Checking a proposed bound for an Ising model with transverse fields on some sites on a trigonal bipyramid

Each site has a spin ½ with Pauli matrices X, Y, Z, and a string is a product of these. A bound on the lowest eigenvalue E₀ is claimed by adding the numbered lines. Is the proof sound, and is the claim true?
  (a) H = −2Z₁Z₂ − 2Z₁Z₃ − 2Z₁Z₄ − Z₁Z₅ − 2Z₂Z₃ − 2Z₂Z₄ − 2Z₂Z₅ − Z₃Z₄ − 2Z₃Z₅ − 4X₃ − 3X₄ − 2X₅
    (1) −2Z₁Z₂ ≥ −2
    (2) −4X₃ − 2Z₁Z₃ ≥ −2√5, as these anticommute
    (3) −2Z₂Z₃ ≥ −2
    (4) −2Z₁Z₄ ≥ −2
    (5) −2Z₂Z₄ ≥ −2
    (6) −Z₃Z₄ ≥ −1
    (7) −2X₅ − 2Z₂Z₅ ≥ −2√2, as these anticommute
    (8) −Z₁Z₅ ≥ −1
    (9) −2Z₃Z₅ ≥ −2
    Claim: E₀ ≥ −12 − 2√2 − 2√5
  (b) H = −2Z₁Z₂ − 2Z₁Z₃ − 2Z₁Z₄ − 2Z₁Z₅ − 2Z₂Z₃ − 2Z₂Z₄ − 2Z₂Z₅ − 2Z₃Z₄ − 2Z₃Z₅ − X₁ − X₅
    (1) −2Z₁Z₃ − 2Z₁Z₅ − 2Z₃Z₅ ≥ −2, as the strings commute, and their product keeps the three terms from all being negative
    (2) −X₁ − 2Z₁Z₂ ≥ −√5, as these anticommute
    (3) −2Z₂Z₃ ≥ −2
    (4) −2Z₁Z₄ ≥ −2
    (5) −2Z₂Z₄ ≥ −2
    (6) −2Z₃Z₄ ≥ −2
    (7) −X₅ − 2Z₂Z₅ ≥ −√5, as these anticommute
    Claim: E₀ ≥ −10 − 2√5
  (c) H = −4Z₁Z₂ − 4Z₁Z₃ − Z₁Z₄ − Z₁Z₅ − 4Z₂Z₃ − Z₂Z₄ − Z₂Z₅ − Z₃Z₄ − Z₃Z₅ − X₃ − X₄ − 3X₅
    (1) −4Z₂Z₃ − Z₂Z₄ − Z₃Z₄ ≥ −4, as one term is frustrated
    (2) −4Z₁Z₂ ≥ −4
    (3) −X₃ − 4Z₁Z₃ ≥ −√17, as these anticommute
    (4) −X₄ − Z₁Z₄ ≥ −√2, as these anticommute
    (5) −3X₅ − Z₁Z₅ ≥ −√10, as these anticommute
    (6) −Z₂Z₅ ≥ −1
    (7) −Z₃Z₅ ≥ −1
    Claim: E₀ ≥ −10 − √2 − √10 − √17

Proved bounds are rounded outwards (lower ones down, upper ones up). Percentages come from the rounded numbers as printed.

(a) Line by line:
(1) (−2Z₁Z₂)² = 4, so the minimum is −2.
(2) (−4X₃ − 2Z₁Z₃)² = 20, so the minimum is −2√5.
(3) (−2Z₂Z₃)² = 4, so the minimum is −2.
(4) (−2Z₁Z₄)² = 4, so the minimum is −2.
(5) (−2Z₂Z₄)² = 4, so the minimum is −2.
(6) (−Z₃Z₄)² = 1, so the minimum is −1.
(7) (−2X₅ − 2Z₂Z₅)² = 8, so the minimum is −2√2.
(8) (−Z₁Z₅)² = 1, so the minimum is −1.
(9) (−2Z₃Z₅)² = 4, so the minimum is −2.
The left sides add up to H − (−3X₄), not to H. With the missing term bounded by its size, the argument proves only E₀ ≥ −2 − 2√5 − 2 − 2 − 2 − 1 − 2√2 − 1 − 2 − 3 = −15 − 2√2 − 2√5 ≥ −22.3006, against the claimed −12 − 2√2 − 2√5 ≈ −19.3006.

For an upper bound, take these blocks side by side (unnormalized, with Z = 1 on ↑):
  |↓↑⟩ + 4|↓↓⟩ on sites 1 and 4, with ⟨Z₁⟩ = −1, ⟨X₄⟩ = 8/17, ⟨Z₄⟩ = −15/17, ⟨Z₁Z₄⟩ = 15/17
  |↓↑⟩ + 4|↓↓⟩ on sites 2 and 3, with ⟨Z₂⟩ = −1, ⟨X₃⟩ = 8/17, ⟨Z₃⟩ = −15/17, ⟨Z₂Z₃⟩ = 15/17
  |↑⟩ + 5|↓⟩ on site 5, with ⟨X₅⟩ = 5/13, ⟨Z₅⟩ = −12/13
A term's mean is the product of its parts' means in the blocks. This gives ⟨H⟩ = −2·(−1)·(−1) − 2·(−1)·(−15/17) − 2·(15/17) − (−1)·(−12/13) − 2·(15/17) − 2·(−1)·(−15/17) − 2·(−1)·(−12/13) − (−15/17)·(−15/17) − 2·(−15/17)·(−12/13) − 4·(8/17) − 3·(8/17) − 2·(5/13) ≤ −18.2989. That does not contradict the claim.

On any set of mutually anticommuting strings P, Σ⟨P⟩² ≤ 1, because the operator Σ⟨P⟩P has the mean Σ⟨P⟩² and squares to that same number. These inequalities can be added with weights. The weighted sets
  2 × {Z₁Z₂}
  2 × {Z₁Z₃, X₃}
  2 × {Z₂Z₃, X₃}
  2 × {Z₁Z₄, X₄}
  2 × {Z₂Z₄, X₄}
  1 × {Z₃Z₄, X₄}
  1 × {Z₁Z₅, X₅}
  2 × {Z₂Z₅, X₅}
  2 × {Z₃Z₅, X₃}
add up to 2⟨Z₁Z₂⟩² + 2⟨Z₁Z₃⟩² + 2⟨Z₁Z₄⟩² + ⟨Z₁Z₅⟩² + 2⟨Z₂Z₃⟩² + 2⟨Z₂Z₄⟩² + 2⟨Z₂Z₅⟩² + ⟨Z₃Z₄⟩² + 2⟨Z₃Z₅⟩² + 6⟨X₃⟩² + 5⟨X₄⟩² + 3⟨X₅⟩² ≤ 16. By Cauchy–Schwarz, with each squared coupling divided by its coefficient in that sum,
  ⟨H⟩² ≤ 16·(4/2 + 4/2 + 4/2 + 1 + 4/2 + 4/2 + 4/2 + 1 + 4/2 + 16/6 + 9/5 + 4/3) = 1744/5,
so E₀ ≥ −18.6762. The claim is true, though its proof was not sound.

Hence −18.6762 ≤ E₀ ≤ −18.2989, a gap of 2.1% of the trial energy's depth below the spectrum's mean (at 0). Numerically (uncertified) E₀ ≈ −18.3304, so the lower bound has 92% of the slack.

(b) Line by line:
(1) (−Z₁Z₃)(−Z₁Z₅) = Z₃Z₅, so when the first two terms are negative the third is negative too. The least value is −6, not −2.
(2) (−X₁ − 2Z₁Z₂)² = 5, so the minimum is −√5.
(3) (−2Z₂Z₃)² = 4, so the minimum is −2.
(4) (−2Z₁Z₄)² = 4, so the minimum is −2.
(5) (−2Z₂Z₄)² = 4, so the minimum is −2.
(6) (−2Z₃Z₄)² = 4, so the minimum is −2.
(7) (−X₅ − 2Z₂Z₅)² = 5, so the minimum is −√5.
The left sides add up to H. With line (1) corrected, the argument proves only E₀ ≥ −6 − √5 − 2 − 2 − 2 − 2 − √5 = −14 − 2√5 ≥ −18.4722, against the claimed −10 − 2√5 ≈ −14.4721.

For an upper bound, take the uniform mixture with Z₁Z₂ = Z₁Z₃ = Z₂Z₄ = Z₂Z₅ = 1. Only products of the fixed strings have nonzero means, so ⟨Z₁Z₄⟩ = ⟨Z₁Z₅⟩ = ⟨Z₂Z₃⟩ = ⟨Z₃Z₄⟩ = ⟨Z₃Z₅⟩ = 1, ⟨X₁⟩ = ⟨X₅⟩ = 0. This gives ⟨H⟩ = −2 − 2 − 2 − 2 − 2 − 2 − 2 − 2 − 2 = −18. That is below the claimed bound, so the claim is false.

Hence −18.4722 ≤ E₀ ≤ −18, a gap of 2.6% of the trial energy's depth below the spectrum's mean (at 0). Numerically E₀ ≈ −18.1453, so the lower bound has 69% of the slack.

(c) Line by line:
(1) (−Z₂Z₃)(−Z₂Z₄) = Z₃Z₄, so when the first two terms are negative the third is negative too. The least value is −6, not −4.
(2) (−4Z₁Z₂)² = 16, so the minimum is −4.
(3) (−X₃ − 4Z₁Z₃)² = 17, so the minimum is −√17.
(4) (−X₄ − Z₁Z₄)² = 2, so the minimum is −√2.
(5) (−3X₅ − Z₁Z₅)² = 10, so the minimum is −√10.
(6) (−Z₂Z₅)² = 1, so the minimum is −1.
(7) (−Z₃Z₅)² = 1, so the minimum is −1.
The left sides add up to H. With line (1) corrected, the argument proves only E₀ ≥ −6 − 4 − √17 − √2 − √10 − 1 − 1 = −12 − √2 − √10 − √17 ≥ −20.6996, against the claimed −10 − √2 − √10 − √17 ≈ −18.6996.

For an upper bound, take these blocks side by side:
  |↑↑⟩ on sites 1 and 3, with ⟨Z₁⟩ = ⟨Z₃⟩ = ⟨Z₁Z₃⟩ = 1, ⟨X₃⟩ = 0
  5|↑↑⟩ + 2|↑↓⟩ on sites 2 and 5, with ⟨Z₂⟩ = 1, ⟨X₅⟩ = 20/29, ⟨Z₅⟩ = ⟨Z₂Z₅⟩ = 21/29
  5|↑⟩ + |↓⟩ on site 4, with ⟨X₄⟩ = 5/13, ⟨Z₄⟩ = 12/13
This gives ⟨H⟩ = −4 − 4 − 12/13 − 21/29 − 4 − 12/13 − 21/29 − 12/13 − 21/29 − 5/13 − 3·(20/29) = −7312/377 ≤ −19.3952. That is below the claimed bound, so the claim is false.

Hence −20.6996 ≤ E₀ ≤ −19.3952, a gap of 6.7% of the trial energy's depth below the spectrum's mean (at 0). Numerically E₀ ≈ −19.4568, so the lower bound has 95% of the slack.